Raising a lower bound with T1 and T2 operators, a few at a time: 7 electrons in 6 orbitals of SiO⁻ at 1.39 Å

SiO⁻, with its nuclei 1.39 Å apart along z. We keep 7 electrons in 6 localized ROHF/cc-pVDZ orbitals of the doublet, and freeze the other 16. Filled in the mean field: 1 = πx(Si–O), 2 = πy(Si–O), 3 = σ(Si–O). Half filled: 4 = πx*(Si–O). Empty: 5 = πy*(Si–O), 6 = σ*(Si–O).

Let a_p and b_p remove an up and a down electron from orbital p, and E_pq = a_p†a_q + b_p†b_q. Then H = Σ h_pq E_pq + ½ Σ (pq|rs) (E_pq E_rs − δ_qr E_ps) is defined by these rounded integrals, with h_pq = h_qp and (pq|rs) = (qp|rs) = (rs|pq). Any others are set to zero. That can drop small repulsion integrals, apart from their mean field, which we add to h. With that and the rounding, this H is only a model of the active space. Energies are in millihartree.
h11 = −3502, h22 = −3425, h33 = −4600, h44 = −1755, h55 = −2147, h66 = −2162, h14 = 537, h25 = 654, h36 = 599
(11|11) = 638, (11|22) = 564, (11|33) = 670, (11|44) = 313, (11|55) = 372, (11|66) = 426, (22|22) = 604, (22|33) = 653, (22|44) = 296, (22|55) = 393, (22|66) = 421, (33|33) = 876, (33|44) = 329, (33|55) = 421, (33|66) = 509, (44|44) = 316, (44|55) = 304, (44|66) = 305, (55|55) = 379, (55|66) = 354, (66|66) = 389
(12|12) = 28, (13|13) = 108, (14|14) = 57, (15|15) = 9, (16|16) = 26, (23|23) = 105, (24|24) = 6, (25|25) = 95, (26|26) = 27, (34|34) = 12, (35|35) = 21, (36|36) = 91, (45|45) = 15, (46|46) = 16, (56|56) = 27
(11|14) = −125, (11|25) = −132, (11|36) = −116, (22|14) = −102, (22|25) = −140, (22|36) = −108, (33|14) = −124, (33|25) = −146, (33|36) = −167, (44|14) = 2, (44|36) = −7, (55|14) = −23, (55|25) = −20, (55|36) = −26, (66|14) = −38, (66|25) = −41, (66|36) = −51
(12|15) = −10, (12|24) = −7, (12|45) = 10, (13|16) = −12, (13|34) = −31, (13|46) = 26, (14|25) = 59, (14|36) = 53, (15|24) = 7, (15|45) = 2, (16|34) = 11, (16|46) = 4, (23|26) = −8, (23|35) = −35, (23|56) = 39, (24|45) = 3, (25|36) = 70, (26|35) = 16, (26|56) = 7, (34|46) = −4, (35|56) = −7

E₀ is the lowest energy of this finite-basis H for 7 electrons with total spin 1/2. ⟨H⟩ is linear in the moments γ_pq = ⟨E_pq⟩ and Γ(pq|rs) = ⟨E_pq E_rs⟩ − δ_qr γ_ps, the spin-free one- and two-electron reduced density matrices (RDMs). As H is real, we can take the state to be real, with γ_pq = γ_qp and Γ(pq|rs) = Γ(rs|pq) = Γ(qp|sr). Minimizing ⟨H⟩ over all values of the moments that meet a chosen set of necessary conditions is a semidefinite program, and gives a lower bound (the variational 2-RDM method, or bootstrap).

Our operators are the excitations E_pq, the triplet excitations M_pq = √6 b_p†a_q, the singlet pairs S_pq = b_q a_p + b_p a_q, the triplet pairs T_pq = √6 a_q a_p, the hole pairs S† and T†, and c_p = √2 a_p and c†. The square roots only clear fractions. Averaging a state over all directions of its spin leaves γ and Γ unchanged, so we always do so, for trial states too. Then γ and Γ determine the averages of our operators' products, through ⟨a_p†a_q⟩ = γ_pq/2, ⟨a_p†b_r†b_s a_q⟩ = [2Γ(pq|rs) + Γ(ps|rq)]/6 and ⟨a_p†a_r†a_s a_q⟩ = [Γ(pq|rs) − Γ(ps|rq)]/6, and the same with a and b exchanged.

The N-representability conditions that we impose are:
- Sum rules, two for the number of electrons and one for the total spin: Σ γ_pp = 7, Σ_r Γ(pq|rr) = 6γ_pq and Σ Γ(pq|qp) = −12.
- The square O†O has ⟨O†O⟩ ≥ 0 for every real combination O of the operators in a chosen basis, so that their moment matrix ⟨A†B⟩ is positive semidefinite. It has a block for each type of operator, and the constant 1 counts as type E. Complete blocks give the P (S, T), Q (S†, T†) and G (E, M) conditions.

For a cubic operator O, the three-body terms cancel in the anticommutator {O†, O} = O†O + OO†, which we take as its square. So ⟨{O†, O}⟩ ≥ 0 is one more condition on the same moments (Erdahl). Cubic operators in the basis get blocks of their own, with entries ⟨{A†, B}⟩. The blocks Ec and Ma hold the products E_pq c_r (spin 1/2) and M_pq a_r (spin 3/2), and if complete they give the T2 condition. Sc and Ta hold S_pq c_r (spin 1/2) and T_pq a_r (spin 3/2), and give T1. Not all are independent, as S_pq c_r + S_qr c_p + S_rp c_q = 0. As in the T2′ condition, block Ec can also take linear operators L′ and L″, through ⟨(O + L′)†(O + L′) + (O + L″)(O + L″)†⟩ ≥ 0. We still write this as ⟨{O†, O}⟩, counting L′ and L″ among O's terms and marking them, as in c1′ and c1″.

This H is small enough to diagonalize, so we do that first. To make a trial state, we take the main kets of the exact lowest state, and optimize and round their amplitudes. This trial state, which we don't normalize, gives an upper bound. In its kets, pq creates the singlet pair a_p†b_q† + a_q†b_p†, pp creates a_p†b_p†, and a lone p creates a_p†.
ψ = 500|11 22 33 4⟩ − 56|11 33 55 4⟩ + 28|25 33 44 1⟩ + 23|11 25 33 4⟩ − 18|22 33 44 1⟩ − 15|11 22 66 4⟩ − 12|11 25 36 4⟩ − 12|33 44 55 1⟩ − 10|11 33 66 4⟩ + 10|22 36 44 1⟩ + 9|11 33 45 2⟩ − 9|22 33 66 4⟩ + 6|11 23 56 4⟩ − 6|12 33 44 5⟩ + 5|22 33 55 1⟩ + 4|11 36 55 4⟩ − 4|22 33 55 4⟩ − 3|11 22 55 4⟩ − 3|13 22 44 6⟩ + 3|22 33 66 1⟩ − 3|25 36 44 1⟩ + 2|11 22 36 4⟩ + 2|11 55 66 4⟩ + |11 25 66 4⟩ − |22 44 66 1⟩ − |25 44 66 1⟩ − |36 44 55 1⟩ + |44 55 66 1⟩
Its energy is U ≈ −13855.966, and its correlation energy, counted from its first ket, is 32. The orbitals hold 1.99, 1.96, 1.99, 1.01, 0.04 and 0.01 electrons. By the gap we mean U minus the lower bound, and by a gain or loss a rise or fall of the lower bound. We also use E₀ to judge our progress and decide when to stop.

We start with every linear and quadratic operator in the basis. The bound is then −13859.31.

At each step we look for single operators or small groups that would rule out the current minimizer, and shortlist them, mainly by cheap estimates that use ψ. We try each candidate by solving again, and keep the one that raises the bound most per operator. Those that we show or work through are picked afterwards: the winner, and a sample that favours large gains and violations. Choices are made before rounding, and ties or very near ties are broken arbitrarily. Gains, losses and computed bounds follow from the rounded gaps, so a very small gain or loss shows as zero. Moments, matrix entries, weights and other diagnostics are each rounded from unrounded values, so they can disagree in the last digits, or show as zero when small. Numbers are computed in floating point unless they are called proved. Proved bounds are rounded outwards, and the windows between them come from the printed numbers, as do percentages. By the minimizer we mean the optimal moments, taken near their analytic centre if they aren't unique.

The dual solution is a certificate: it writes ⟨H⟩ as the bound plus nonnegative terms, such as weighted squares. A term's slack is its value in ψ, so the slacks add up to the gap and show where the bound, or ψ, falls short. In a tight certificate, an operator's square can therefore have a large weight only if the operator nearly annihilates ψ. A certificate's split into squares isn't unique, so squares that we quote in different places can come from different splits.

Step 1. The gap is 3.34. We try 15 candidates, and show 7.
Slack in each block or other part of the certificate, leaving out any that rounds to zero: E 1.17, M 0.68, S 0.36, S† 0.39, T† 0.74.
Terms with most slack, taking at most one from each block: the square of E25 + 0.93 E36 + 0.75 E44 − 1.24 + … with weight 143 has 0.34; the square of S66 + 0.24 S55 + 0.16 S36 + 0.1 S25 + … with weight 59 has 0.26.
(a) The minimizer has Γ(44|44) = 0.007 (0.021 in ψ) and γ55 = 0.054 (0.041 in ψ). For A = S44c5, B = S14c5 and C = S14c2,
⟨{A†, A}⟩ = 8 − 8γ44 − 4γ55 + 4Γ(44|44) + 4Γ(44|55) = 0.014
⟨{A†, B}⟩ = −4γ14 + 4Γ(14|44) + 2Γ(14|55) = −0.033, ⟨{B†, B}⟩ = 4 − 2γ11 − 2γ44 − 2γ55 + 2Γ(11|44) + Γ(11|55) + 2Γ(14|41) + Γ(44|55) = 0.06
⟨{A†, C}⟩ = 2Γ(14|25) = −0.29, ⟨{B†, C}⟩ = −2γ25 + Γ(11|25) + Γ(25|44) = 0.06, ⟨{C†, C}⟩ = 4 − 2γ11 − 2γ22 − 2γ44 + Γ(11|22) + 2Γ(11|44) + 2Γ(14|41) + Γ(22|44) = 1.96
So O = A + 0.3B + 0.1C has ⟨{O†, O}⟩ = −0.035, against 0.0027 in ψ.
Adding S14c2, S14c5 and S44c5 gains 0.22, though none of them helps alone.
(b) The minimizer has γ66 = 0.0120 (0.0086 in ψ). For A = T23a6,
⟨{A†, A}⟩ = 6 − 3γ22 − 3γ33 − 3γ66 + Γ(22|33) + Γ(22|66) − Γ(23|32) − Γ(26|62) + Γ(33|66) − Γ(36|63) = −0.0061
So O = A has ⟨{O†, O}⟩ = −0.0061, against 0.0022 in ψ.
Adding T23a6 gains 0.10.
(c) The minimizer has Γ(44|44) = 0.007 (0.021 in ψ) and γ55 = 0.054 (0.041 in ψ). For A = S44c5 and B = S14c2,
⟨{A†, A}⟩ = 8 − 8γ44 − 4γ55 + 4Γ(44|44) + 4Γ(44|55) = 0.014
⟨{A†, B}⟩ = 2Γ(14|25) = −0.29, ⟨{B†, B}⟩ = 4 − 2γ11 − 2γ22 − 2γ44 + Γ(11|22) + 2Γ(11|44) + 2Γ(14|41) + Γ(22|44) = 1.96
So O = A + 0.1B has ⟨{O†, O}⟩ = −0.024, against 0.0082 in ψ.
Adding S14c2 and S44c5 gains 0.12, though neither helps alone.
Gains from other candidates: M63a6 → 0.03; S26c3 → 0.00; T12a6, T13a5 and T45a6 → 0.16; T25a6 → 0.05.
We keep T23a6, which takes three electrons from πy(Si–O), σ(Si–O) and σ*(Si–O).

Step 2. The gap is 3.24. We try 32 candidates, and show 7.
Gains from some candidates: E42c2, E42c5, E45c2 and E45c5 → 0.11; M11a2, M11a5, M12a4 and M41a2 → 0.19; M11a2, M11a5, M14a5, M22a5 and M41a5 → 0.26; M63a6 → 0.04; S14c2, S14c5, S44c2, S44c5 and S45c1 → 0.29; S14c2, S14c5 and S44c5 → 0.16; S44c2 and S55c2 → 0.03.
A larger group can help where its members can't. So when progress is slow, we may also add many of a block's operators at once, and repeatedly drop those that the certificate needs least. Of the groups along the way that are small enough for one step (never over 14) and keep over 15% of the gain that the pruning starts with, we take the one that gains most per operator. Blocks that are hardly violated or lack fewer than four operators are left out. A dash means that the operators added gain too little to be worth pruning, or that pruning left no such group. In blocks Ec, Ma and Sc the pruning starts from only 64 of the missing operators.
block | lowest eigenvalue if complete | missing operators | gain from all | group left by pruning | its gain | per operator
Ec | −0.035 | 228 | 3.07 | E12c1, E12c4, E14c5, E15c1, E22c5, E25c2, E25c5, E36c5, E44c2, E45c1, E45c4, E52c5, c2″ | 0.61 | 0.047
Ma | −0.016 | 90 | 1.52 | M11a2, M11a5, M12a4, M14a5, M22a5, M32a3, M41a2, M41a5, M42a4, M52a5, M62a6, M65a6 | 0.94 | 0.078
Sc | −0.044 | 90 | 1.60 | S11c3, S14c3, S22c3, S26c5, S56c2, S66c3 | 0.31 | 0.052
Ta | −0.0051 | 19 | 0.20 | T12a6, T13a5, T24a6, T45a6 | 0.13 | 0.033
We keep M11a2, M11a5, M12a4, M14a5, M22a5, M32a3, M41a2, M41a5, M42a4, M52a5, M62a6 and M65a6.

Step 3. The gap is 2.299. We try 20 candidates, and show 5.
Terms with most slack: the square of M11a5 − 0.89 M32a3 − 0.63 M62a6 + 0.52 M12a4 + … with weight 32 has 0.29; the square of E25 + 0.95 E36 + 0.73 E44 − 1.33 + … with weight 152 has 0.27.
Gains from some candidates: M31a3, M43a6 and M61a3 → 0.036; M35a6 → 0.016; S14c2, S14c5 and S44c5 → 0.169; S14c2 and S44c5 → 0.059; T35a6 → 0.085.
We again add many operators at once and prune them. In blocks Ec, Ma and Sc the pruning starts from only 64 of the missing operators.
block | lowest eigenvalue if complete | missing operators | gain from all | group left by pruning | its gain | per operator
Ec | −0.029 | 228 | 2.127 | E14c2, E14c5, E25c2, E25c5, E33c5, E36c5, E41c2, E44c2, E44c5, E52c2, E55c2, E63c2, c2′, c5″ | 0.543 | 0.039
Ma | −0.0094 | 78 | 0.582 | M23a6, M32a6, M33a5, M53a6, M62a3 | 0.270 | 0.054
Sc | −0.040 | 90 | 0.922 | S11c3, S14c3, S22c3, S26c5, S56c2, S66c3 | 0.241 | 0.040
Ta | −0.0041 | 19 | 0.110 | – | – | –
We keep T35a6, which takes three electrons from σ(Si–O), πy*(Si–O) and σ*(Si–O).

Step 4. The gap is 2.214. We try 40 candidates, and show 9.
Slack by part: E 0.59, M 0.18, S 0.22, S† 0.30, T† 0.40, Ma 0.43, Ta 0.09.
(a) The minimizer has γ44 = 1.004 (1.011 in ψ) and Γ(24|45) = −0.09 (−0.05 in ψ; coefficient 6 in ⟨H⟩). For A = E42c5, B = E45c2 and C = E42c2,
⟨{A†, A}⟩ = 2γ44 + Γ(22|55) + 2Γ(24|42) − Γ(44|55) = 0.012
⟨{A†, B}⟩ = −γ44 − Γ(24|42) + Γ(25|52) − Γ(45|54) = 0.015, ⟨{B†, B}⟩ = 2γ44 − Γ(22|44) + Γ(22|55) + 2Γ(45|54) = 0.015
⟨{A†, C}⟩ = Γ(22|25) − Γ(24|45) − Γ(25|44) = 0.11, ⟨{B†, C}⟩ = Γ(22|25) + Γ(24|45) = −0.03, ⟨{C†, C}⟩ = γ44 + Γ(22|22) − Γ(22|44) = 0.98
So O = A − 0.7B − 0.1C has ⟨{O†, O}⟩ = −0.018, against 0.0095 in ψ.
Adding E42c2, E42c5 and E45c2 gains 0.019, though none of them helps alone.
(b) The minimizer has Γ(33|55) = 0.091 (0.077 in ψ) and Γ(55|66) = 0.011 (0.004 in ψ). For A = M32a3, B = M53a6 and C = M62a6,
⟨{A†, A}⟩ = 3γ33 − Γ(22|33) − 2Γ(23|32) − 3Γ(33|33) = 0.0091
⟨{A†, B}⟩ = Γ(23|56) + 2Γ(26|53) = −0.0067, ⟨{B†, B}⟩ = 3γ55 − 2Γ(33|55) + Γ(33|66) − Γ(35|53) − Γ(36|63) − 2Γ(55|66) − Γ(56|65) = 0.0041
⟨{A†, C}⟩ = −Γ(33|66) − 2Γ(36|63) = −0.0122, ⟨{B†, C}⟩ = −2Γ(23|56) − Γ(26|53) = 0.0067, ⟨{C†, C}⟩ = 3γ66 − Γ(22|66) − 2Γ(26|62) − 3Γ(66|66) = 0.017
So O = A + 0.8B + 0.4C has ⟨{O†, O}⟩ = −0.0017, against 0.0034 in ψ.
Adding M53a6 gains 0.050.
(c) The minimizer has Γ(44|44) = 0.011 (0.021 in ψ) and γ55 = 0.049 (0.041 in ψ). For A = S44c5 and B = S14c2,
⟨{A†, A}⟩ = 8 − 8γ44 − 4γ55 + 4Γ(44|44) + 4Γ(44|55) = 0.020
⟨{A†, B}⟩ = 2Γ(14|25) = −0.27, ⟨{B†, B}⟩ = 4 − 2γ11 − 2γ22 − 2γ44 + Γ(11|22) + 2Γ(11|44) + 2Γ(14|41) + Γ(22|44) = 1.97
So O = A + 0.1B has ⟨{O†, O}⟩ = −0.014, against 0.0082 in ψ.
Adding S14c2 and S44c5 gains 0.036, though neither helps alone.
Gains from other candidates: M23a6 → 0.049; M32a6 → 0.008; M33a4, M63a4 and M64a6 → 0.018; M44a6, M52a6 and M63a6 → 0.033; M62a3 → 0.014; S14c2, S14c5 and S44c5 → 0.108.
We keep M53a6, which takes two electrons from σ(Si–O) and σ*(Si–O) and puts one into πy*(Si–O). Since M53a6 takes an electron from the nearly empty σ*(Si–O), and its adjoint puts an electron into the nearly full σ(Si–O), both nearly annihilate ψ, and its square averages to only 0.0047 there. The new certificate has M53a6 in the square of M32a3 + 0.61 M62a6 − 0.44 M11a2 + 0.3 M53a6 + …, with weight 67.

Step 5. The gap is 2.164. We try 36 candidates, and show 4.
Gains from some candidates: M43a6 → 0.013; S14c2, S14c5 and S44c5 → 0.112; S14c2 and S44c5 → 0.043; S44c2 and S55c2 → 0.023.
We again add many operators at once and prune them. In blocks Ec, Ma and Sc the pruning starts from only 64 of the missing operators.
block | lowest eigenvalue if complete | missing operators | gain from all | group left by pruning | its gain | per operator
Ec | −0.028 | 228 | 1.992 | E11c2, E14c2, E14c5, E25c2, E41c2, E44c2, E44c5, E52c2, E54c4, E63c2, c2″, c5″ | 0.336 | 0.028
Ma | −0.011 | 77 | 0.471 | M23a6, M32a6, M33a5, M62a3 | 0.165 | 0.041
Sc | −0.036 | 90 | 0.795 | S11c3, S14c3, S22c3, S26c5, S56c2, S66c3 | 0.205 | 0.034
Ta | −0.0014 | 18 | 0.017 | – | – | –
We keep M23a6, M32a6, M33a5 and M62a3.

Step 6. The gap is 1.999. We try 26 candidates, and show 5.
Gains from some candidates: E12c5, E15c2 and E45c2 → 0.001; M43a6 → 0.010; S14c2, S14c5, S44c2 and S44c5 → 0.176; S14c2 and S44c5 → 0.040; T13a6 and T34a6 → 0.000.
We again add many operators at once and prune them. In blocks Ec, Ma and Sc the pruning starts from only 64 of the missing operators.
block | lowest eigenvalue if complete | missing operators | gain from all | group left by pruning | its gain | per operator
Ec | −0.027 | 228 | 1.827 | E11c2, E14c2, E14c5, E25c2, E25c5, E36c5, E44c2, E44c5, E52c2, E52c5, E63c2, c2″ | 0.320 | 0.027
Ma | −0.0091 | 73 | 0.306 | M43a6, M44a5 | 0.049 | 0.025
Sc | −0.033 | 90 | 0.666 | S11c3, S14c3, S22c3, S26c5, S56c2, S66c3 | 0.147 | 0.025
Ta | −0.00054 | 18 | 0.002 | – | – | –
We keep S14c2, S14c5, S44c2 and S44c5.

Step 7. The gap is 1.823. We try 28 candidates, and show 9.
(a) The minimizer has Γ(22|44) = 1.957 (1.971 in ψ) and Γ(44|44) = 0.014 (0.021 in ψ). For A = S44c2, B = S14c5, C = S11c5 and D = S14c2,
⟨{A†, A}⟩ = 8 − 4γ22 − 8γ44 + 4Γ(22|44) + 4Γ(44|44) = 0.04243
⟨{A†, B}⟩ = 2Γ(14|52) = 0.04162, ⟨{B†, B}⟩ = 4 − 2γ11 − 2γ44 − 2γ55 + 2Γ(11|44) + Γ(11|55) + 2Γ(14|41) + Γ(44|55) = 0.0511
⟨{A†, C}⟩ = 0, ⟨{B†, C}⟩ = −4γ14 + 4Γ(11|14) + 2Γ(14|55) = −0.0220, ⟨{C†, C}⟩ = 8 − 8γ11 − 4γ55 + 4Γ(11|11) + 4Γ(11|55) = 0.163
⟨{A†, D}⟩ = −4γ14 + 2Γ(14|22) + 4Γ(14|44) = 0.1709, ⟨{B†, D}⟩ = −2γ25 + Γ(11|25) + Γ(25|44) = 0.0535, ⟨{C†, D}⟩ = 2Γ(14|52) = 0.042, ⟨{D†, D}⟩ = 4 − 2γ11 − 2γ22 − 2γ44 + Γ(11|22) + 2Γ(11|44) + 2Γ(14|41) + Γ(22|44) = 1.95
So O = A − 0.8B − 0.1C − 0.06D has ⟨{O†, O}⟩ = −0.0012, against 0.011 in ψ.
Adding S11c5 gains 0.009.
(b) The minimizer has Γ(22|44) = 1.957 (1.971 in ψ) and Γ(44|44) = 0.014 (0.021 in ψ). For A = S26c3, B = S44c2 and C = S14c5,
⟨{A†, A}⟩ = 4 − 2γ22 − 2γ33 − 2γ66 + Γ(22|33) + 2Γ(22|66) + 2Γ(26|62) + Γ(33|66) = 0.0013
⟨{A†, B}⟩ = −2Γ(34|64) = 0.0049, ⟨{B†, B}⟩ = 8 − 4γ22 − 8γ44 + 4Γ(22|44) + 4Γ(44|44) = 0.0424
⟨{A†, C}⟩ = 0, ⟨{B†, C}⟩ = 2Γ(14|52) = 0.0416, ⟨{C†, C}⟩ = 4 − 2γ11 − 2γ44 − 2γ55 + 2Γ(11|44) + Γ(11|55) + 2Γ(14|41) + Γ(44|55) = 0.051
So O = A − 0.5B + 0.4C has ⟨{O†, O}⟩ = −0.0015, against 0.0067 in ψ.
Adding S26c3 gains 0.006.
Gains from other candidates: M43a6 and M64a6 → 0.006; M51a4 → 0.024; S22c5 → 0.005; S24c1 → 0.002; S35c6 → 0.016; S55c2 → 0.071; S56c3 → 0.013.
We keep S55c2, which takes three electrons from πy(Si–O) and πy*(Si–O). Since S55c2 takes an electron from the nearly empty πy*(Si–O), and its adjoint puts an electron into the nearly full πy(Si–O), both nearly annihilate ψ, and its square averages to only 0.0046 there. The new certificate has S55c2 in the square of S55c2 − 0.86 S14c5 + 0.75 S44c2 − 0.52 S44c5 + …, with weight 1.7, and its cross terms with S55c2 supply 10 of the coefficient 15 of Γ(45|45) in ⟨H⟩.

Step 8. The gap is 1.752. We try 37 candidates, and show 11.
(a) The minimizer has γ55 = 0.051 (0.041 in ψ). For A = S55c2, B = S36c5 and C = S44c5,
⟨{A†, A}⟩ = 8 − 4γ22 − 8γ55 + 4Γ(22|55) + 4Γ(55|55) = 0.0068
⟨{A†, B}⟩ = −2Γ(23|56) − 2Γ(26|53) = 0.0066, ⟨{B†, B}⟩ = 4 − 2γ33 − 2γ55 − 2γ66 + Γ(33|55) + 2Γ(33|66) + 2Γ(36|63) + Γ(55|66) = 0.0207
⟨{A†, C}⟩ = −4Γ(24|54) = 0.0122, ⟨{B†, C}⟩ = 4Γ(34|64) = −0.0105, ⟨{C†, C}⟩ = 8 − 8γ44 − 4γ55 + 4Γ(44|44) + 4Γ(44|55) = 0.043
So O = A − 0.5B − 0.4C has ⟨{O†, O}⟩ = −0.0017, against 0.0049 in ψ.
Adding S36c5 gains 0.040.
(b) The minimizer has γ44 = 1.002 (1.011 in ψ) and Γ(34|43) = −0.998 (−1.006 in ψ; coefficient 12 in ⟨H⟩). For A = M43a6,
⟨{A†, A}⟩ = 3γ44 − 2Γ(33|44) + Γ(33|66) − Γ(34|43) − Γ(36|63) − 2Γ(44|66) − Γ(46|64) = −0.00050
So O = A has ⟨{O†, O}⟩ = −0.00050, against 0.0034 in ψ.
Adding M43a6 gains 0.001.
(c) The minimizer has γ55 = 0.051 (0.041 in ψ) and Γ(44|44) = 0.014 (0.021 in ψ). For A = S44c5, B = S35c6, C = S14c5 and D = S14c2,
⟨{A†, A}⟩ = 8 − 8γ44 − 4γ55 + 4Γ(44|44) + 4Γ(44|55) = 0.0429
⟨{A†, B}⟩ = −2Γ(34|64) = 0.0052, ⟨{B†, B}⟩ = 4 − 2γ33 − 2γ55 − 2γ66 + 2Γ(33|55) + Γ(33|66) + 2Γ(35|53) + Γ(55|66) = 0.0031
⟨{A†, C}⟩ = −4γ14 + 4Γ(14|44) + 2Γ(14|55) = −0.0255, ⟨{B†, C}⟩ = −Γ(13|46) − Γ(16|43) = 0.0037, ⟨{C†, C}⟩ = 4 − 2γ11 − 2γ44 − 2γ55 + 2Γ(11|44) + Γ(11|55) + 2Γ(14|41) + Γ(44|55) = 0.052
⟨{A†, D}⟩ = 2Γ(14|25) = −0.267, ⟨{B†, D}⟩ = 0, ⟨{C†, D}⟩ = −2γ25 + Γ(11|25) + Γ(25|44) = 0.053, ⟨{D†, D}⟩ = 4 − 2γ11 − 2γ22 − 2γ44 + Γ(11|22) + 2Γ(11|44) + 2Γ(14|41) + Γ(22|44) = 1.96
So O = A − 0.8B + 0.4C + 0.1D has ⟨{O†, O}⟩ = −0.0074, against 0.0024 in ψ.
Adding S35c6 gains 0.043.
Gains from other candidates: M31a3, M43a6 and M64a6 → 0.018; M51a4 → 0.032; S11c2 → 0.036; S11c5 → 0.010; S12c4 → 0.002; S22c4, S24c5 and S45c2 → 0.001; S26c3 → 0.016; S66c2 → 0.010.
We keep S35c6, which takes three electrons from σ(Si–O), πy*(Si–O) and σ*(Si–O). The new certificate has S35c6 in the square of S35c6 + 0.87 S55c2 − 0.76 S14c5 − 0.57 S44c5 + …, with weight 4.0, and its cross terms with S35c6 supply 6.2 of the coefficient 22 of Γ(16|43) in ⟨H⟩.

In tables, O combines the new operators, and perhaps some already in the basis, so that its square has a negative average at the minimizer.

Step 9. The gap is 1.709. We try 37 candidates, and show 8.
Terms with most slack: the square of E36 + 0.92 E25 + 0.62 E44 − 1.13 + … with weight 174 has 0.27; the square of M32a3 − 0.89 M11a5 − 0.69 M11a2 − 0.61 M65a6 + … with weight 28 has 0.24.
add | O | ⟨{O†, O}⟩ | in ψ | gain
M12a5, M21a5, M52a4 | M12a5 + 0.1 M21a5 − 0.03 M52a4 | −0.00047 | 0.0050 | 0.001
M44a6, M52a6, M63a6 | M63a6 − 0.1 M52a6 + 0.02 M44a6 | −0.0011 | 0.0017 | 0.013
S11c2 | S14c5 + 0.8 S44c5 − 0.7 S44c2 + 0.15 S14c2 + 0.03 S11c2 | −0.0054 | 0.0076 | 0.042
S12c4 | S55c2 + 0.9 S35c6 + 0.5 S44c5 + 0.11 S14c2 − 0.02 S12c4 | −0.00032 | 0.0084 | 0.001
S24c1 | S55c2 + 0.9 S35c6 + 0.5 S44c5 + 0.13 S14c2 + 0.02 S24c1 | −0.00032 | 0.0084 | 0.001
S24c5, S45c2, S55c4 | S24c5 − 0.5 S45c2 − 0.06 S55c4 | −0.0078 | 0.011 | 0.005
S26c3 | S44c5 + 0.8 S14c5 − 0.5 S26c3 − 0.5 S44c2 + 0.16 S14c2 | −0.00035 | 0.011 | 0.003
S45c1 | S55c2 + 0.9 S35c6 + 0.56 S44c5 + 0.13 S14c2 − 0.1 S45c1 | −0.00047 | 0.0093 | 0.001
We keep S11c2, which takes three electrons from πx(Si–O) and πy(Si–O). The new certificate has S11c2 in the square of S14c5 + S44c5 − 0.64 S44c2 + 0.03 S11c2 + …, with weight 7.7.

Step 10. The gap is 1.667. We try 36 candidates, and show 6.
add | O | ⟨{O†, O}⟩ | in ψ | gain
M51a4 | (no short one found with round coefficients and a sizeable violation) | – | – | 0.033
S12c4 | S35c6 + 0.9 S55c2 − 0.8 S14c5 + 0.7 S44c2 − 0.03 S12c4 − 0.016 S11c2 | −0.00055 | 0.0052 | 0.000
S22c4, S24c5, S45c2 | S24c5 − 0.7 S45c2 + 0.06 S22c4 | −0.011 | 0.011 | 0.006
S24c5, S45c2, S55c4 | S24c5 − 0.6 S45c2 − 0.06 S55c4 | −0.011 | 0.011 | 0.007
S33c5, S36c2, S66c5 | S36c2 − 0.7 S55c2 − 0.6 S44c2 + 0.55 S14c5 − 0.24 S33c5 + 0.03 S66c5 | −0.00041 | 0.0068 | 0.026
S66c2 | S55c2 − 0.9 S44c5 − 0.4 S14c5 − 0.2 S66c2 − 0.06 S14c2 | −0.0010 | 0.0027 | 0.005
We keep M51a4, which takes two electrons from πx(Si–O) and πx*(Si–O) and puts one into πy*(Si–O).

At step 1 we also tried adding many operators at once and pruning them, but got no better small group. With 27 operators added, the bound is −13857.600 and the gap is 1.634. We stop here, after trying two more steps and undoing them, because they gain little per operator. The first one's best candidate, S66c5, would gain only 0.009. Adding many operators at once and pruning them gives no better small group.

Gains from completing one block: Ec → 1.462; Ma → 0.211; Sc → 0.306; Ta → 0.000.
Completing every cubic block would leave a gap of 0.169.

To see which of the first 9 choices still matter, we take each out of the final basis in turn:
operators | gain when added | loss if removed now
T23a6 | 0.10 | 0.000
M11a2, M11a5, M12a4, M14a5, M22a5, M32a3, M41a2, M41a5, M42a4, M52a5, M62a6, M65a6 | 0.94 | 1.171
T35a6 | 0.085 | 0.000
M53a6 | 0.050 | 0.041
M23a6, M32a6, M33a5, M62a3 | 0.165 | 0.204
S14c2, S14c5, S44c2, S44c5 | 0.176 | 0.341
S55c2 | 0.071 | 0.110
S35c6 | 0.043 | 0.050
S11c2 | 0.042 | 0.041

The sum-of-squares certificate for the conditions that we chose, rounded to rational numbers and verified in exact arithmetic, proves E₀ ≥ −13857.601. These are some of its main squares:
weight | operator | slack
425 | E36 + 0.26 E44 + 0.25 E25 − 0.52 + … | 0.13
72 | M32a3 + 0.51 M62a6 − 0.44 M11a2 − 0.39 M22a5 + … | 0.17
26 | M11a5 + 0.53 M12a4 + 0.49 M65a6 + 0.25 M11a2 + … | 0.19
18 | M65a6 + 0.77 M33a5 + 0.51 M32a6 + 0.3 M62a6 + … | 0.04
16 | M22a5 − 0.69 M23a6 − 0.67 M33a5 + 0.52 M11a2 + … | 0.08
8.1 | S44c5 + 0.96 S14c5 − 0.57 S44c2 − 0.35 S35c6 + … | 0.04

With the trial state, we have proved −13857.601 ≤ E₀ ≤ −13855.965, a window of 1.636, or 5.1% of ψ's correlation energy. Our earlier diagonalization gave E₀ ≈ −13856.044, so the lower bound is off by 1.557 and the upper by 0.079.